Closed-form bounds for rubrene in the Hubbard model

The molecule is C₄₂H₂₈, with the SMILES c1ccc(-c2c3ccccc3c(-c3ccccc3)c3c(-c4ccccc4)c4ccccc4c(-c4ccccc4)c23)cc1. Its 42 carbons, numbered in that order, have one π orbital each, and the 49 bonds are 1–2–…–18, 19–20–…–26, 27–28–…–39, 41–42, 1–42, 4–41, 5–40, 6–11, 12–19, 13–18, 19–40, 20–27, 21–26, 27–32, 33–40 and 34–39. The Hamiltonian is H = −t Σ hᵢⱼ + U Σ nᵢ↑nᵢ↓, where hᵢⱼ = Σσ (c†ᵢσ cⱼσ + h.c.) hops along a bond. Here t = 1 and U = 2, so energies are in units of t.

We bracket E₀, the lowest energy of this finite lattice model with 42 π electrons, from the bond graph and its spectrum. Working figures are rounded, while bounds come from interval arithmetic.

Bounds are rounded outwards (lower ones down, upper ones up), and working figures to the nearest. Gaps and percentages come from the printed bounds.

The graph is bipartite, with the 21 atoms 1, 3, 5, 7, 9, 11, 13, 15, 17, 19, 21, 23, 25, 27, 29, 31, 33, 35, 37, 39 and 41 on one sublattice and 21 on the other, so by Lieb's theorem the ground state has spin 0. Its adjacency matrix A has no zero eigenvalues, and the eigenvalues are ±x, with x = 2.65283, 2.33006, 2.20969, 2.12842, 2 (twice), 1.76740, 1.61164, 1.41421 (twice), 1 (nine times), 0.59890 and 0.20164. Dropping the repulsion gives E₀ ≥ −2Σx ≥ −58.659.

At half filling the repulsion equals Σ(nᵢ − 1)². Give each atom all of its repulsion and half of each hop. Its d neighbours act as one orbital with hopping √d/2, so that star's lowest energy is 0.5 − √(0.25 + d). With 28 of degree 2 and 14 of degree 3, E₀ ≥ −28×1.0000 − 14×1.3028 = −46.2392.

Langer and Mattis's bound splits H − 21 by spin, into two copies of Tσ + 0.5Σsᵢ(nᵢσ − ½), where Tσ is one spin's hopping and sᵢ = 2nᵢ,−σ − 1 = ±1 is conserved. With s the diagonal matrix of those signs, each is at least −½tr√(A² + 0.25 − 0.5(As + sA)). Changing sign on one sublattice reverses only the last term, so by concavity it can be dropped:
E₀ ≥ 21 − tr√(A² + 0.25) ≈ 21 − 2(2.6995 + 2.3831 + 2.2656 + 2.1864 + 2×2.0616 + 1.8368 + 1.6874 + 2×1.5000 + 9×1.1180 + 0.7802 + 0.5391) = −42.1266, and the certified bound is E₀ ≥ −42.127.

From above, the free determinant has double occupancy 1/4 on each atom, so E₀ ≤ 21 − 2Σx ≤ −37.658. A self-consistent unrestricted determinant reaches −37.668, with |n↑ − n↓| = 0.21 (5, 12, 20, 33), 0.15 (7, 10, 28, 31), 0.13 (8, 9, 29, 30), 0.10 (3, 6, 11, 14, 18, 19, 22, 26, 27, 32, 35, 39, 40, 41), 0.09 (1, 16, 24, 37) and 0.07 (2, 4, 13, 15, 17, 21, 23, 25, 34, 36, 38, 42) on the atoms in brackets.

The free determinant Φ can also be mixed with Σ(nᵢ↑ − ½)(nᵢ↓ − ½)Φ. Φ's bond orders pᵢⱼ = (sign A)ᵢⱼ are 0.656 (1–2), 0.681 (2–3), 0.602 (3–4), 0.413 (4–5), 0.546 (5–6), 0.544 (5–40), 0.553 (6–7), 0.500 (6–11), 0.727 (7–8), 0.594 (8–9) and 0.487 (19–40) up to symmetry. Before rounding, they have Σp⁴ = 7.204 over all pairs and Σp³ = 11.117 over bonds. By Wick's theorem the new state has norm² v = (42 + 2×7.204)/16 = 3.526, and lies (58.658 + 2×11.117)/(4v) = 5.735 above Φ. This two-state mixture has about −37.658 + 2.8675 − √(2.8675² + 4v), and gives E₀ ≤ −39.515.

With the two-state mixture, −42.127 ≤ E₀ ≤ −39.515, a gap of 6.6% of that state's binding energy from separate atoms. Redoing the closed-form constructions at other U gives:

U | E₀ ≥ | ≤ free determinant | ≤ two-state mixture | gap to the best of these
0.25 | −56.115 | −56.033 | −56.071 | 0.078%
0.5 | −53.729 | −53.408 | −53.557 | 0.32%
1 | −49.383 | −48.158 | −48.717 | 1.4%
3 | −36.405 | −27.158 | −30.610 | 19%
4 | −31.850 | −16.658 | −21.829 | 46%